Bottom of the lowest band, from local energies, in an orthorhombic lattice with space group Pna2₁

A particle in the infinite continuum has H = −∇² + V, where

V = −0.8 C₁ − 0.5 C₂ − 0.8 C₃ − C₄
C₁ = cos x cos y
C₂ = sin y sin z
C₃ = sin y cos z
C₄ = sin x cos y sin z

The coordinates are the phases bᵢ·r of the cell's reciprocal basis, so ∇² = ∂x² + 1.5∂y² + 2∂z², with energies in units of ħ²b₁²/2m. Reciprocal vectors G = (h, j, l) have integer entries, and |G|² = h² + 1.5j² + 2l². Bound the least energy E₀, which is measured from V's mean.

Bounds are rounded outwards (lower ones down, upper ones up). Percentages come from the printed numbers.

Term by term V ≥ −(0.8×1 + 0.5×1 + 0.8×1 + 1×1) = −3.1, and subdividing the cell proves V ≥ v = −1.45. To improve on E₀ ≥ −1.45, write H = (∇ + ∇S)†·(∇ + ∇S) + ε, with S real and periodic. Here ε = V + ∇²S − |∇S|² is the local energy of exp(−S). The first term is nonnegative and annihilates exp(−S), so min ε ≤ E₀ ≤ max ε (Barta).

Build S from C₁, C₂, C₃ and C₄. Each symmetrized wave C below has −∇²C = tC, so its coefficient in ∇Cᵢ·∇Cⱼ is that in CᵢCⱼ times (tᵢ + tⱼ − t)/2.

wave | t | size at most
C₁ | 2.5 | 1
C₂ | 3.5 | 1
C₃ | 3.5 | 1
C₄ | 4.5 | 1
C₅ = cos 2x | 4 | 1
C₆ = sin 2x sin z | 6 | 1
C₇ = cos 2y | 6 | 1
C₈ = sin x sin 2y | 7 | 1
C₉ = cos 2z | 8 | 1
C₁₀ = sin 2z | 8 | 1
C₁₁ = cos x sin 2y sin z | 9 | 1
C₁₂ = cos x sin 2y cos z | 9 | 1
C₁₃ = cos 2x cos 2y | 10 | 1
C₁₄ = sin 2x cos 2y sin z | 12 | 1
C₁₅ = cos 2x cos 2z | 12 | 1
C₁₆ = cos 2y cos 2z | 14 | 1
C₁₇ = cos 2y sin 2z | 14 | 1
C₁₈ = sin x sin 2y cos 2z | 15 | 1
C₁₉ = sin x sin 2y sin 2z | 15 | 1
C₂₀ = cos 2x cos 2y cos 2z | 18 | 1

C₁² = 1/4 + (1/4) C₅ + (1/4) C₇ + (1/4) C₁₃, so |∇C₁|² = 5/8 + (1/8) C₅ − (1/8) C₇ − (5/8) C₁₃
C₁C₂ = (1/2) C₁₁, so ∇C₁·∇C₂ = −(3/4) C₁₁
C₁C₃ = (1/2) C₁₂, so ∇C₁·∇C₃ = −(3/4) C₁₂
C₁C₄ = (1/4) C₆ + (1/4) C₁₄, so ∇C₁·∇C₄ = (1/8) C₆ − (5/8) C₁₄
C₂² = 1/4 − (1/4) C₇ − (1/4) C₉ + (1/4) C₁₆, so |∇C₂|² = 7/8 − (1/8) C₇ + (1/8) C₉ − (7/8) C₁₆
C₂C₃ = (1/4) C₁₀ − (1/4) C₁₇, so ∇C₂·∇C₃ = −(1/8) C₁₀ + (7/8) C₁₇
C₂C₄ = (1/4) C₈ − (1/4) C₁₈, so ∇C₂·∇C₄ = (1/8) C₈ + (7/8) C₁₈
C₃² = 1/4 − (1/4) C₇ + (1/4) C₉ − (1/4) C₁₆, so |∇C₃|² = 7/8 − (1/8) C₇ − (1/8) C₉ + (7/8) C₁₆
C₃C₄ = (1/4) C₁₉, so ∇C₃·∇C₄ = −(7/8) C₁₉
C₄² = 1/8 − (1/8) C₅ + (1/8) C₇ − (1/8) C₉ − (1/8) C₁₃ + (1/8) C₁₅ − (1/8) C₁₆ + (1/8) C₂₀, so |∇C₄|² = 9/16 − (5/16) C₅ + (3/16) C₇ − (1/16) C₉ + (1/16) C₁₃ − (3/16) C₁₅ + (5/16) C₁₆ − (9/16) C₂₀

For S = s₁C₁ + s₂C₂ + s₃C₃ + s₄C₄, ε has mean −0.625 s₁² − 0.875 s₂² − 0.875 s₃² − 0.5625 s₄², and its terms include C₁ times −0.8 − 2.5 s₁, C₂ times −0.5 − 3.5 s₂, C₃ times −0.8 − 3.5 s₃ and C₄ times −1 − 4.5 s₄.

The coefficients −0.32, −1/7, −8/35 and −2/9 would make ∇²S cancel V. Tuned for a term-by-term estimate, S = −0.32 C₁ − 0.14 C₂ − 0.23 C₃ − 0.22 C₄ gives
ε = −0.1546625 − 0.01 C₂ + 0.005 C₃ − 0.01 C₄ + 0.002325 C₅ − 0.0176 C₆ + 0.0127875 C₇ − 0.0077 C₈ + 0.0071875 C₉ + 0.00805 C₁₀ + 0.0672 C₁₁ + 0.1104 C₁₂ + 0.060975 C₁₃ + 0.088 C₁₄ + 0.009075 C₁₅ − 0.0442625 C₁₆ − 0.05635 C₁₇ − 0.0539 C₁₈ + 0.08855 C₁₉ + 0.027225 C₂₀.
The waves add up to at most 0.6866 in size, so E₀ ≥ −0.842.

Tuned for the true minimum, S = −0.26 C₁ − 0.13 C₂ − 0.2 C₃ − 0.21 C₄ gives
ε = −0.11684375 − 0.15 C₁ − 0.045 C₂ − 0.1 C₃ − 0.055 C₄ + 0.00533125 C₅ − 0.01365 C₆ + 0.00729375 C₇ − 0.006825 C₈ + 0.00564375 C₉ + 0.0065 C₁₀ + 0.0507 C₁₁ + 0.078 C₁₂ + 0.03949375 C₁₃ + 0.06825 C₁₄ + 0.00826875 C₁₅ − 0.03399375 C₁₆ − 0.0455 C₁₇ − 0.047775 C₁₈ + 0.0735 C₁₉ + 0.02480625 C₂₀.
Subdivision proves −0.295 ≤ ε ≤ 0.19 everywhere.

Since min ε is concave in S, it can be maximized numerically, and then proved by subdivision. The listed waves join S in order of their terms' sizes in the last ε above. The shortfall is measured from the upper end of −0.15056 ≤ E₀ ≤ −0.15055, which Ritz's method and a Schur complement give in 483 fully symmetric functions (the ground state is positive, so it has that symmetry).

waves in S | rounded coefficients of C₁, C₂, C₃, C₄ | E₀ ≥ | relative shortfall | time
C₁, C₂, C₃ and C₄ | −0.25, −0.13, −0.19, −0.21 | −0.289 | 92% | 94 ms
+ C₁₂, C₁₉ | −0.25, −0.13, −0.19, −0.21 | −0.288 | 91% (little gain) | 0.3 s
+ C₁₁, C₁₄, C₁₈ | −0.28, −0.13, −0.20, −0.22 | −0.262 | 74% | 0.3 s
+ C₆, C₁₃, C₁₆, C₁₇, C₂₀ | −0.31, −0.14, −0.22, −0.22 | −0.179 | 19% | 2.2 s
+ C₅, C₇, C₈, C₉, C₁₀, C₁₅ | −0.31, −0.14, −0.22, −0.22 | −0.168 | 12% | 0.6 s
+ 20 more from the previous row's ε | −0.31, −0.14, −0.22, −0.22 | −0.1570 | 4.3% | 1.2 s

Second-order perturbation theory gives −0.8²×(1/4)/2.5 − 0.5²×(1/4)/3.5 − 0.8²×(1/4)/3.5 − 1²×(1/8)/4.5 ≈ −0.15535, which is provably too low, by about 3.2% of |E₀|.

Scale V by λ, and compare the first row's bound and relative shortfall with those of the Schur complement on the 7 functions of least t, which lowers λV among the rest to a floor proved afresh for each λ. Barta's bounds use the unrounded coefficients.

λ | E₀ at most | floor of λV | rounded coefficients in S | Barta | Schur
0.25 | −0.00968928 | −0.362 | −0.077, −0.035, −0.056, −0.056 | −0.02185 (126%) | −0.00968973 (0.0046%)
1 | −0.15055 | −1.45 | −0.25, −0.13, −0.19, −0.21 | −0.289 (92%) | −0.15102 (0.31%)
4 | −1.83 | −5.79 | −0.69, −0.38, −0.52, −0.59 | −2.60 (42%) | −2.15 (17%)
16 | −13.4 | −23.2 | −1.4, −0.81, −1.1, −1.4 | −15.8 (18%) | −22.1 (65%)

Barta's bound is the higher only at λ = 16.